A Peierls distortion of the t–J model on the tetramerized chain at n = 7/8

Spin-½ electrons move on an infinite one-dimensional lattice with sites A, B, C, D, E, F, G and L in each cell, and the operators c are projected so that no site is doubly occupied. Each cell's bonds, with the far end's cell offset in brackets, are of three types:
  α (in tetramers): A–B, C–D, E–F, G–L, with t = 1, J = 1
  β (in tetramers): B–C, F–G, with t = 1, J = 1
  γ (between tetramers): D–E, L–A(1), with t = 0.3, J = 0.09
Each site has two bonds.

  H = Σ_bonds [−t T_ij + J(S_i·S_j − (1/4) n_i n_j)],

with T_ij = Σ_σ (c†_iσ c_jσ + h.c.), n_i = n_i↑ + n_i↓ and S_i the spin at i. There are n = 7/8 electrons per site, or 7 per cell, and e is the ground-state energy per site. A static distortion multiplies t by 1 + u on A–B and C–D, and by 1 − u on E–F and G–L, at an elastic cost Ku² per site, with |u| ≤ 1. For which K does the minimum of Φ = e(u) + Ku² provably lie at u ≠ 0, and where?

Bounds on e, Φ and |u| are rounded outwards (lower ones down, upper ones up), and the limits on K down. Gaps come from the printed numbers.

Lower bounds come from Anderson's argument. In a symmetry-averaged state equivalent terms have equal means, so one cell of H − μ Σ n_i has the same mean as any cluster operator h with the same total coefficient for each type of term. That mean is at least the lowest level of h over all particle numbers, or the sum of these if several clusters share h. The equivalent sites are A ~ D ~ E ~ L and B ~ C ~ F ~ G. At u ≠ 0 only the symmetries that keep the distortion count, so some types split. The coefficients are optimized on the sites B0 C0 D0 E0 F0 (I) and C0 D0 E0 F0 G0 (II), and then on A0 B0 C0 D0 E0 F0 G0 L0 A1, there with T_ij and S_i·S_j allowed on further pairs, in 3 s a point. Sites are named by position, so B1 is site B of cell 1. Upper bounds are from matrix-product states of bond dimension up to 56. The gap between the two is given relative to the energy 0.4955 that the undistorted trial state gains over uncorrelated sites, filled at random. At u = 0 these have energy −0.1479.

At u = 0, with sites numbered from 1 as listed, the coefficients on five sites, at μ = 0.58, round to
  h on I = −0.93 T_23 − 1.06 T_45 − 1.21 T_12 − 0.37 T_34 + 2.51 S_2·S_3 + 0.06 S_4·S_5 + 1.28 S_1·S_2 + 0.12 S_3·S_4 + 0.33 n_2 n_3 − 0.59 n_4 n_5 − 0.22 n_1 n_2 − 0.09 n_3 n_4 − 0.43 n_3 − 0.69 n_4 − 0.82 n_1 − 0.16 n_2 − 0.39 n_5.
  h on II = −0.97 T_12 − 1.04 T_34 − 0.79 T_45 − 0.23 T_23 + 0.03 S_1·S_2 + 1.4 S_3·S_4 + 0.72 S_4·S_5 + 0.06 S_2·S_3 − 0.55 n_1 n_2 − 0.19 n_3 n_4 − 0.28 n_4 n_5 + 0.045 n_2 n_3 − 0.68 n_2 − 0.52 n_3 − 0.36 n_1 − 0.17 n_4 − 0.42 n_5.
With 0, 1, 2, … electrons the lowest levels are about 0.00, −2.02, −3.74, −4.98, −5.149, −5.147 on I; 0.00, −1.71, −3.18, −4.16, −4.289, −4.288 on II. The proved minima give e ≥ [−5.1494 − 4.2888 + 0.58 × 7]/8 ≥ −0.6723. A separate certificate, not shown, has less rounded coefficients, and its own minima over all particle numbers give −0.6722.

At u = 0.5, the coefficients on five sites, at μ = 0.98, round to
  h on I = −2.34 T_23 − T_12 − 0.49 T_45 − 0.37 T_34 + 2 S_2·S_3 + S_1·S_2 + 0.06 S_4·S_5 + 0.18 S_3·S_4 − 0.47 n_2 n_3 − 0.25 n_1 n_2 − 0.54 n_4 n_5 − 0.265 n_3 n_4 − n_3 − 0.62 n_1 − 0.77 n_2 − 1.2 n_4 − 0.8 n_5.
  h on II = −0.66 T_12 − 0.51 T_34 − T_45 − 0.23 T_23 + 1.94 S_3·S_4 + S_4·S_5 − 0.03 n_1 n_2 + 0.04 n_3 n_4 − 0.25 n_4 n_5 + 0.22 n_2 n_3 − 0.96 n_2 − 0.57 n_1 − 0.76 n_3 − 0.58 n_4 − 0.58 n_5.
The levels are about 0.00, −3.43, −5.17, −6.52, −7.601, −7.595 on I; 0.00, −1.74, −3.44, −4.67, −5.042, −5.045 on II. The proved minima give e ≥ [−7.6010 − 5.0452 + 0.98 × 7]/8 ≥ −0.7233. A separate certificate with less rounded coefficients gives −0.7229.

The table's other lower bounds, including all those on 9 sites, come from separate certificates that are not shown. Unless stated otherwise, what follows uses the better lower bound in each row.
u | lower bound, 5 sites | lower bound, 9 sites | upper bound | gap
0 | −0.6722 | −0.6449 | −0.6434 | 0.30%
0.1 | −0.6772 | −0.6515 | – | –
0.2 | −0.6874 | −0.6625 | −0.6619 | 0.12%
0.3 | −0.6989 | −0.6743 | −0.6738 | 0.10%
0.4 | −0.7108 | −0.6863 | −0.6859 | 0.081%
0.5 | −0.7229 | −0.6985 | −0.6981 | 0.081%
0.6 | −0.7352 | −0.7107 | −0.7104 | 0.061%
0.8 | −0.7598 | −0.7353 | −0.7350 | 0.061%
1 | −0.7845 | −0.7600 | – | –

The lattice distorts if some trial state has Φ below the lower bound at u = 0:
  u = 0.2: (−0.6449 + 0.6619)/0.2² proves it for K < 0.425
  u = 0.3: (−0.6449 + 0.6738)/0.3² proves it for K < 0.321
  u = 0.4: (−0.6449 + 0.6859)/0.4² proves it for K < 0.256
  u = 0.5: (−0.6449 + 0.6981)/0.5² proves it for K < 0.212
  u = 0.6: (−0.6449 + 0.7104)/0.6² proves it for K < 0.181
  u = 0.8: (−0.6449 + 0.7350)/0.8² proves it for K < 0.140
So u ≠ 0 for every K < 0.425. The bound from five sites would reach K < 0.106. If the trial energy at u = 0 were exact, the limit would be 0.462.

A symmetry reverses u, and e is concave in u since H is linear in it. So between grid points e lies above the chords of the lower bounds. At K = 0.34 the best trial state has Φ ≤ −0.6619 + 0.34 × 0.2² ≤ −0.6483.
range of u | slope of the chord | Φ is at least | verdict
0 to 0.1 | −0.066 | −0.6482 | excluded
0.1 to 0.2 | −0.11 | −0.6494 | possible
0.2 to 0.3 | −0.118 | −0.6489 | possible
0.3 to 0.4 | −0.12 | −0.6437 | excluded
0.4 to 0.5 | −0.122 | −0.6319 | excluded
0.5 to 0.6 | −0.122 | −0.6135 | excluded
0.6 to 0.8 | −0.123 | −0.5883 | excluded
0.8 to 1 | −0.1235 | −0.5177 | excluded
Solving for the crossings, and rounding outwards, leaves 0.1 ≤ |u| ≤ 0.23.

At K = 0.23, u = 0.3 gives Φ ≤ −0.6531, which leaves 0.19 ≤ |u| ≤ 0.33. At K = 0.7, u = 0 gives Φ ≤ −0.6434, which leaves |u| ≤ 0.13. At K = 2, u = 0 gives Φ ≤ −0.6434, which leaves |u| ≤ 0.05.